One proton and four neutrons in the 0g9/2 shell with a Gaussian force: bounds on the lowest T = 3/2 level

One proton and four neutrons occupy one j = 9/2 orbit, a finite basis of 20 states, as in the simplest model of ⁸⁵Nb on a ⁸⁰Zr core. In MeV,
H = −2 n₀ − 1.93 n₁ − 1.8 n₂ − 1.65 n₃ − 1.5 n₄ − 1.38 n₅ − 1.31 n₆ − 1.3 n₇ − 1.41 n₈ − 1.76 n₉,
where n_J counts the pairs of angular momentum J = 0, …, 9 (isospin 1 for even J, 0 for odd). The pair energies come, scaled and rounded, from an attraction ∝ exp(−r²/μ²) that is the same in all partial waves, with μ = 2 in units of the oscillator length. Bound E, the lowest of the 126 levels with isospin T = 3/2 and any total spin I.

Bounds are rounded outwards (lower ones down, upper ones up), and the certificate's collected terms down. Gaps and percentages come from the printed numbers.

⟨H⟩ depends only on the mean n_J ≥ 0, so minimizing it under any conditions that every state obeys bounds E from below. There are 5·4/2 = 10 pairs, so E ≥ 10·(−2) = −20. Written as a sum over pairs, T² fixes Y = n₀ + n₂ + n₄ + n₆ + n₈ at T(T + 1)/2 + 3·5·3/8 = 15/2. These sum rules give −19.83, at n₀ = 15/2 and n₁ = 5/2.

The square of the rank-k multipole operator (k = 1, …, 9) can't be negative. Recoupled into pairs, it is G_k = 5 + 2 Σ R_k(J) n_J ≥ 0, with R_k(J) = −10(−1)^J{9/2 9/2 J; 9/2 9/2 k} (a 6j symbol). The isovector one (k ≥ 1) is G′_k = 15 + 2 (Σ_(J even) − 3 Σ_(J odd)) R_k(J) n_J ≥ 0. The SO(5) quasi-spin Casimir gives n₀ = [(5 − v)(21 − v)/4 + t(t + 1) − 15/4]/10 at seniority v and reduced isospin t. State counting allows (v, t) = (1, 1/2), (3, 3/2), (3, 1/2) and (5, 3/2), with n₀ = 17/10, 9/10, 3/5 and 0, so n₀ ≤ 17/10.

Of these 19 inequalities the minimum violates eight. Each step imposes the violated one that raises the bound most. Only the closest runners-up are named, and bounds come from the unrounded minima.
1. G₃ = 5 − (6006 n₀ + 4550 n₁ + 2093 n₂ − 555 n₃ − 2429 n₄ − 2709 n₅ − 1120 n₆ + 1568 n₇ + 2940 n₈ − 1764 n₉)/3003 is −13.8 there. Imposing G₃ ≥ 0 gives E ≥ −18.10, at n₀ ≈ 0.9526, n₂ ≈ 6.547 and n₉ = 5/2. In its place, G₁ (which was −15) would give −18.21, G₉ (which was −5.9) would give −18.53 and n₀ ≤ 17/10 would give −18.67.
2. G₁ = 5 − (198 n₀ + 190 n₁ + 174 n₂ + 150 n₃ + 118 n₄ + 78 n₅ + 30 n₆ − 26 n₇ − 90 n₈ − 162 n₉)/99 is −4.32 there. Imposing G₁ ≥ 0 gives E ≥ −17.41, at n₀ ≈ 0.609, n₂ ≈ 5.30, n₈ ≈ 1.59 and n₉ = 5/2. In its place, G₉ (which was −4.0) would give −17.81 and G′₁ (which was −11) would give −17.93.
3. G₉ = 5 − (92378 n₀ − 75582 n₁ + 50388 n₂ − 27132 n₃ + 11628 n₄ − 3876 n₅ + 969 n₆ − 171 n₇ + 19 n₈ − n₉)/46189 is −2.00 there. Imposing G₉ ≥ 0 gives E ≥ −17.11, at n₁ ≈ 0.4498, n₂ ≈ 5.212, n₄ ≈ 0.1956, n₈ ≈ 2.092 and n₉ ≈ 2.050. In its place, G′₁ (which was −6.4) would give −17.11.
4. G₆ = 5 + (858 n₀ + 130 n₁ − 416 n₂ − 160 n₃ + 328 n₄ + 104 n₅ − 365 n₆ + 247 n₇ − 75 n₈ + 9 n₉)/429 is −0.091 there. Imposing G₆ ≥ 0 gives E ≥ −17.11, at n₀ ≈ 0.01960, n₁ ≈ 0.4512, n₂ ≈ 5.174, n₄ ≈ 0.2145, n₈ ≈ 2.092 and n₉ ≈ 2.049.
Now all 19 hold. For a certificate, subtract the conditions with rounded multipliers, collect terms, and give all 10 pairs the lowest coefficient:
H ≥ H − 0.0627 G₃ − 0.0842 G₁ − 0.157 G₉ − 0.0151 G₆ − 0.512 (Y − 15/2)
≥ 2.2450 − 1.9344 n₀ − 1.9349 n₁ − 1.9344 n₂ − 1.6207 n₃ − 1.9344 n₄ − 1.3871 n₅ − 1.8038 n₆ − 1.2987 n₇ − 1.9345 n₈ − 1.9350 n₉
≥ 2.2450 − 10·1.9350 ≥ −17.11.
Leaving out one group at a time, the linear program falls to −18.43 without the odd-rank G_k and by just 0.001 (before rounding) without the even-rank G_k, and can spare seniority or the G′_k.

Trial states in this sector bound E from above. The one of seniority 1, with n_J ≈ 1.70, 0.14, 0.66, 0.32, 1.19, 0.50, 1.71, 0.68, 2.24, 0.86, gives E ≤ −15.65. The best T = 3/2 vector in 146 determinants (20 ms), with n_J ≈ 0.92, 0.37, 1.64, 0.49, 1.88, 0.12, 0.58, 0.03, 2.48, 1.49, gives E ≤ −16.21. The best vector's excess of 0.90 MeV over −17.11 comes from the certificate's terms (multiplier times value in the unrounded state), led by 0.157·1.80 for G₉ (31%), 0.3143·0.494 for n₃ (17%), 0.0627·1.82 for G₃ (13%), 0.0151·5.76 for G₆ (10%) and 0.0842·1.00 for G₁ (9%). The other 20% is rounding and smaller terms.

For O of the form a†a†a† (T1) or a†a†a (T2), the three-body terms of O†O + OO† ≥ 0 cancel, which leaves 49 matrix conditions on the n_J, of size ≤ 10. Step 4 violates eleven, above all T2 at rank 15/2 and isospin 1/2. That one implies 37 n₀ + 38 n₁ − 49 n₂ + 25 n₃ + 87 n₄ + 42 n₅ − 6 n₆ + 36 n₇ + 9 n₈ + 32 n₉ ≥ 0, where step 4 has −133, and this cut alone gives −17.06. With all 49, a minimum (uncertified) has n_J ≈ 1.51, 0.60, 1.64, 0.15, 2.14, 0.00, 0.00, 0.00, 2.21, 1.75.
conditions | E ≥ | gap | time
sum rules | −19.83 | 257% | <1 ms
linear program | −17.11 | 64% | 2 ms
+ T1 | −17.11 | 64% | 30 ms
+ T2 | −16.79 | 41% | 90 ms
Gaps to the upper bound are shares of the 1.41 MeV of binding below −14.80, the mean energy of all T = 3/2 states. So −16.79 ≤ E ≤ −16.21 MeV, with the lower bound from the T2 row, whose own certificate isn't printed.

Adding ⟨H⟩ ≤ −16.21 and extremizing each n_J encloses its mean in the true lowest state.
J | linear program | + T1, T2
0 | 0.00 to 1.70 | 0.00 to 1.70
1 | 0.00 to 1.74 | 0.00 to 1.42
2 | 0.00 to 5.18 | 0.26 to 3.87
3 | 0.00 to 1.79 | 0.00 to 1.45
4 | 0.00 to 5.20 | 0.00 to 4.12
5 | 0.00 to 1.57 | 0.00 to 1.06
6 | 0.00 to 4.32 | 0.00 to 3.71
7 | 0.00 to 1.37 | 0.00 to 0.87
8 | 0.00 to 4.35 | 0.70 to 3.42
9 | 0.71 to 2.50 | 0.95 to 2.18